Eleven impenetrable particles of unequal masses

Point particles of masses 3, 1, 3, 3, 6, 4, 1, 4, 1, 3 and 4 keep that order in a hard box of length 1. H = −Σ(1/mᵢ)∂ᵢ², and ψ vanishes at every contact, so this is a billiard in an 11-simplex. Bound its ground energy E, in units of π².

Bounds are rounded outwards (lower ones down, upper ones up). Percentages come from the printed bounds.

Equal masses m are free fermions with E = 506/m, and adding mass lowers E, so 253/3 ≤ E ≤ 506.

Let s₀, …, s₁₁ be the gaps. Their product φ is positive, and its local energy Hφ/φ, whose minimum is a lower bound (Barta), is 2/(3s₀s₁) + 2/(s₁s₂) + 2/(3s₂s₃) + 2/(3s₃s₄) + 1/(3s₄s₅) + 1/(2s₅s₆) + 2/(s₆s₇) + 1/(2s₇s₈) + 2/(s₈s₉) + 2/(3s₉s₁₀) + 1/(2s₁₀s₁₁). Apply AM–GM with the weights (5, 7, 3, 5, 3, 3, 8, 2, 8, 3, 5)/52. The resulting monomial is least at s = (5, 12, 10, 8, 8, 6, 11, 10, 10, 11, 8, 5)/104, so π²E ≥ 8×52³/(5¹⁰·6⁶·7⁷·8⁴²·9⁶·10³⁰·11²²·12¹⁵·15¹⁰·18³·20⁵)^(1/52), or E ≥ 133.9.

Dropping the kinetic energy of every (k + 1)-th particle turns it into a wall that may stand anywhere. A block between walls costs e/length², and by Hölder the blocks together cost at least (Σ∛e)³. Unequal blocks are triangles and tetrahedra, certified by finite elements. Their e and all cube roots are rounded down.

k | frozen particles | blocks' masses and e | cost
1 | 1, 3, 5, 7, 9, 11 | (1) 1; (3) 1/3; (4) 1/4; (4) 1/4; (3) 1/3 | (1 + 0.693 + 0.629 + 0.629 + 0.693)³ ≥ 48.38
1 | 2, 4, 6, 8, 10 | (3) 1/3; (3) 1/3; (6) 1/6; (1) 1; (1) 1; (4) 1/4 | (0.693 + 0.693 + 0.550 + 1 + 1 + 0.629)³ ≥ 95.13
2 | 1, 4, 7, 10 | (1, 3) 3.111; (6, 4) 1.031; (4, 1) 2.812; (4) 1/4 | (1.459 + 1.010 + 1.411 + 0.629)³ ≥ 91.67
2 | 2, 5, 8, 11 | (3) 1/3; (3, 3) 5/3; (4, 1) 2.812; (1, 3) 3.111 | (0.693 + 1.185 + 1.411 + 1.459)³ ≥ 107.0
2 | 3, 6, 9 | (3, 1) 3.111; (3, 6) 1.214; (1, 4) 2.812; (3, 4) 1.450 | (1.459 + 1.066 + 1.411 + 1.131)³ ≥ 130.0
3 | 1, 5, 9 | (1, 3, 3) 7.330; (4, 1, 4) 6.027; (3, 4) 1.450 | (1.942 + 1.819 + 1.131)³ ≥ 117.0
3 | 2, 6, 10 | (3) 1/3; (3, 3, 6) 3.752; (1, 4, 1) 10.34; (4) 1/4 | (0.693 + 1.553 + 2.178 + 0.629)³ ≥ 129.0
3 | 3, 7, 11 | (3, 1) 3.111; (3, 6, 4) 3.506; (4, 1, 3) 6.515 | (1.459 + 1.519 + 1.867)³ ≥ 113.7
3 | 4, 8 | (3, 1, 3) 7.028; (6, 4, 1) 5.678; (1, 3, 4) 6.752 | (1.915 + 1.784 + 1.890)³ ≥ 174.5

Each particle moves in k of its k + 1 rows, so E ≥ 48.38 + 95.13 ≥ 143.5, E ≥ (91.67 + 107.0 + 130.0)/2 ≥ 164.3 and E ≥ (117.0 + 129.0 + 113.7 + 174.5)/3 ≥ 178.0. From above, try Πsᵃ, with a power a for each gap.

gap | adjacent Σ1/m | a | Σ(1/m)/(2a − 1) | mean s
s₀ | 1/3 | 5/4 | 2/9 | 3.5/48 = 0.073
s₁ | 1/3 + 1 = 4/3 | 7/4 | 8/15 | 4.5/48 = 0.094
s₂ | 1 + 1/3 = 4/3 | 7/4 | 8/15 | 4.5/48 = 0.094
s₃ | 1/3 + 1/3 = 2/3 | 3/2 | 1/3 | 4/48 = 0.083
s₄ | 1/3 + 1/6 = 1/2 | 5/4 | 1/3 | 3.5/48 = 0.073
s₅ | 1/6 + 1/4 = 5/12 | 5/4 | 5/18 | 3.5/48 = 0.073
s₆ | 1/4 + 1 = 5/4 | 7/4 | 1/2 | 4.5/48 = 0.094
s₇ | 1 + 1/4 = 5/4 | 7/4 | 1/2 | 4.5/48 = 0.094
s₈ | 1/4 + 1 = 5/4 | 7/4 | 1/2 | 4.5/48 = 0.094
s₉ | 1 + 1/3 = 4/3 | 7/4 | 8/15 | 4.5/48 = 0.094
s₁₀ | 1/3 + 1/4 = 7/12 | 5/4 | 7/18 | 3.5/48 = 0.073
s₁₁ | 1/4 | 1 | 1/4 | 3/48 = 0.063

With Σ(2a + 1) = 48 and the fourth column's sum, Dirichlet's integral gives π²E ≤ 47×46×(883/180)/4. A polynomial factor improves on it:

degree | terms | E ≤ | excess over 178.0 | time
0 | 1 | 268.7 | 51% | 8 ms
1 | 12 | 265.0 | 49% | 10 ms
2 | 78 | 244.1 | 37% | 20 ms
3 | 364 | 238.3 | 34% | 0.4 s

So 178.0 ≤ E ≤ 238.3, where the lower bound is that of k = 3. The last trial state has the mean gaps (0.063, 0.098, 0.098, 0.079, 0.071, 0.068, 0.097, 0.097, 0.097, 0.099, 0.075, 0.058).